Is there a complete gap above band 1 of a tetragonal lattice with space group P4̄m2?

An atom in the infinite continuum has H = −∇² + V with

V = 0.6 cos z + 0.3 (cos x + cos y) + 0.3 (cos x sin z − cos y sin z).

The coordinates are the phases bᵢ·r of the cell's reciprocal basis, so ∇² = ∂x² + ∂y² + 0.75∂z², with energies in units of ħ²b₁²/2m. Reciprocal vectors G = (h, j, l) have integer entries, and |G|² = h² + j² + 0.75l². Bound Δ = min E₂(k) − max E₁(k), over the whole Brillouin zone of the primitive cell.

Bounds are rounded outwards (lower ones down, upper ones up), and squared distances are rounded up. Percentages and bounds on Δ come from the printed numbers, unless marked “before rounding” or “by slope”.

Term by term V ≥ −(0.6×1 + 0.3×2 + 0.3×2) = −1.8, and subdividing the cell proves V ≥ v = −1.21. Treated as separate oscillators (uncertified), the wells give Δ ≈ 0.78.

well at (in units of π) | per primitive cell | V | curvatures κ | quanta √(2κ) | lowest level
(1, 1, 1) | 1 | −1.20 | 0.300, 0.300, 0.450 | 0.775, 0.775, 0.949 | 0.05

Symmetry and time reversal leave 1/16 of the zone, a polyhedron with corners Γ = (0, 0, 0), Z = (0, 0, 1/2), X = (1/2, 0, 0), R = (1/2, 0, 1/2), M = (1/2, 1/2, 0) and A = (1/2, 1/2, 1/2), where |k|² ≤ 11/16. Plane waves up to a cutoff give upper bounds. On the rest H(k) ≥ d(G) = (|G| − |k|max)² − 1.21. If every d exceeds 0.6, subtracting Σ V|G⟩⟨G|V/(d − 0.6) over them (Schur) gives a lower matrix, whose levels below 0.6 are lower bounds at every k. Where a coarse search puts the edges, the two matrices give:

G² up to | waves | least d | E₁ at A | E₂ at X
3 | 29 | (√4 − 0.829)² − 1.21 ≈ 0.2 | ≤ 0.044, no lower bound | ≤ 0.127, no lower bound
5.75 | 81 | (√6.75 − 0.829)² − 1.21 ≈ 1.9 | [0.0105, 0.0136] | [0.11517, 0.11604]
9.75 | 147 | (√10 − 0.829)² − 1.21 ≈ 4.2 | [0.012265, 0.012344] | [0.115783, 0.115793]

With 147 waves, the symmetry points and corners show that Δ ≤ 0.116 − 0.012 = 0.104:

k | levels for V = 0 | E₁ | E₂
Γ | 0, 3/4 (×2) | [−0.300, −0.299] | [0.494, 0.495]
Z | 3/16 (×2) | [−0.266, −0.265] | [0.277, 0.278]
X | 1/4 (×2) | [−0.165, −0.164] | [0.115, 0.116]
R | 7/16 (×4) | [−0.131, −0.130] | [0.147, 0.148]
M | 1/2 (×4) | [−0.023, −0.022] | [0.235, 0.236]
A | 11/16 (×8) | [0.012, 0.013] | [0.263, 0.264]

In between, use that H(k) − |k|² is affine in k. Cut the domain into eight cells and freeze the lowest state of each centre. Its energy is at least E₁ and convex in k, so the corners prove E₁ ≤ 0.141:

corners (worst 6 cells) | top Ritz value there
(1/4, 1/4, 1/4), X, R, A | −0.119, −0.082, −0.077, 0.141
(1/4, 1/4, 1/4), (1/4, 1/4, 1/2), R, A | −0.131, −0.143, −0.073, 0.123
Γ, X, M, (1/4, 1/4, 1/4) | −0.252, −0.098, 0.118, −0.159
(1/4, 1/4, 1/4), (1/2, 1/4, 1/4), M, A | −0.111, −0.068, 0.063, 0.117
(1/4, 1/4, 1/4), X, M, (1/2, 1/4, 1/4) | −0.115, −0.128, 0.069, −0.075
Γ, X, R, (1/4, 1/4, 1/4) | −0.241, −0.088, 0.006, −0.169

For E₂, cut the domain afresh, and in each cell add to the lower matrix a large multiple of the projector on the centre's lowest state. That has rank one, so the least eigenvalue μ is still at most E₂. For any point c, μ − |k − c|² is concave in k, so its least value at the corners bounds the whole cell. With rounded entries this gives E₂ ≥ 0.032:

corners (worst 6 cells) | μ there | c | squared distance to c | least difference
(1/4, 1/4, 1/4), X, M, A | 0.309, 0.102, 0.171, 0.197 | (0.5, 0.2, 0.2) | 0.067, 0.070, 0.120, 0.158 | 0.032
Γ, Z, R, A | 0.426, 0.261, 0.075, 0.145 | (0.44, 0.18, 0.47) | 0.392, 0.227, 0.037, 0.107 | 0.034
(1/4, 1/4, 0), X, M, (1/4, 1/4, 1/4) | 0.332, 0.079, 0.146, 0.326 | (0.5, 0.18, 0) | 0.068, 0.033, 0.103, 0.115 | 0.043
Γ, X, (1/4, 0, 1/4), (1/4, 1/4, 1/4) | 0.488, 0.044, 0.310, 0.333 | X | 0.250, 0, 0.110, 0.172 | 0.044
Γ, X, (1/4, 1/4, 0), (1/4, 1/4, 1/4) | 0.492, 0.044, 0.340, 0.332 | X | 0.250, 0, 0.125, 0.172 | 0.044
(1/4, 0, 1/4), X, R, (1/4, 1/4, 1/4) | 0.299, 0.080, 0.109, 0.320 | (0.5, 0, 0.21) | 0.064, 0.034, 0.064, 0.127 | 0.045

Conversely, E₁ ≥ 0.012265 at A and E₂ ≤ 0.115793 at X, so Δ ≤ 0.103528. The slack is the distance to that, as a share of its size. Now bisect the worst cell repeatedly, each half keeping its parent's bound if that is better. Here the corner values and distances aren't rounded. For comparison, the last column uses only that √(E + 1.21) has slope at most 1 in k, with at least as many cells.

cells | max E₁ ≤ | min E₂ ≥ | Δ ≥ | slack | time | Δ ≥, by slope
3 + 3 | 0.220 | 0.006 | −0.214 | 307% | 0.2 s | −1.703
8 + 8 | 0.141 | 0.035 | −0.106 | 202% | 0.6 s | −1.223
40 + 40 | 0.032 | 0.095 | 0.063 | 39% | 3.1 s | −0.597
200 + 200 | 0.01236 | 0.11571 | 0.10335 | 0.17% | 14 s | −0.214

So 0.10335 ≤ Δ ≤ 0.103528, and the gap is complete. Before rounding, the cutoff's uncertainty in the two levels behind the upper bound makes up 54% of this interval. Discarding the cells whose bounds rule them out puts the maximum within 0.022 of A and the minimum within 0.063 of X, up to symmetry, so the gap is indirect. The oscillator estimate is about 7.5 times the gap.

The same proof at other depths gives:

V scaled by | max E₁ | min E₂ | Δ
0.25 | [0.532, 0.533] | [0.250, 0.251] | [−0.283, −0.281]
0.5 | [0.366, 0.368] | [0.245, 0.246] | [−0.123, −0.120]
0.75 | [0.193, 0.194] | [0.192, 0.193] | [−0.002, 0.000]
1 | [0.012265, 0.01236] | [0.11571, 0.115793] | [0.10335, 0.103528]

The gap opens between 0.5 and 1 times this depth.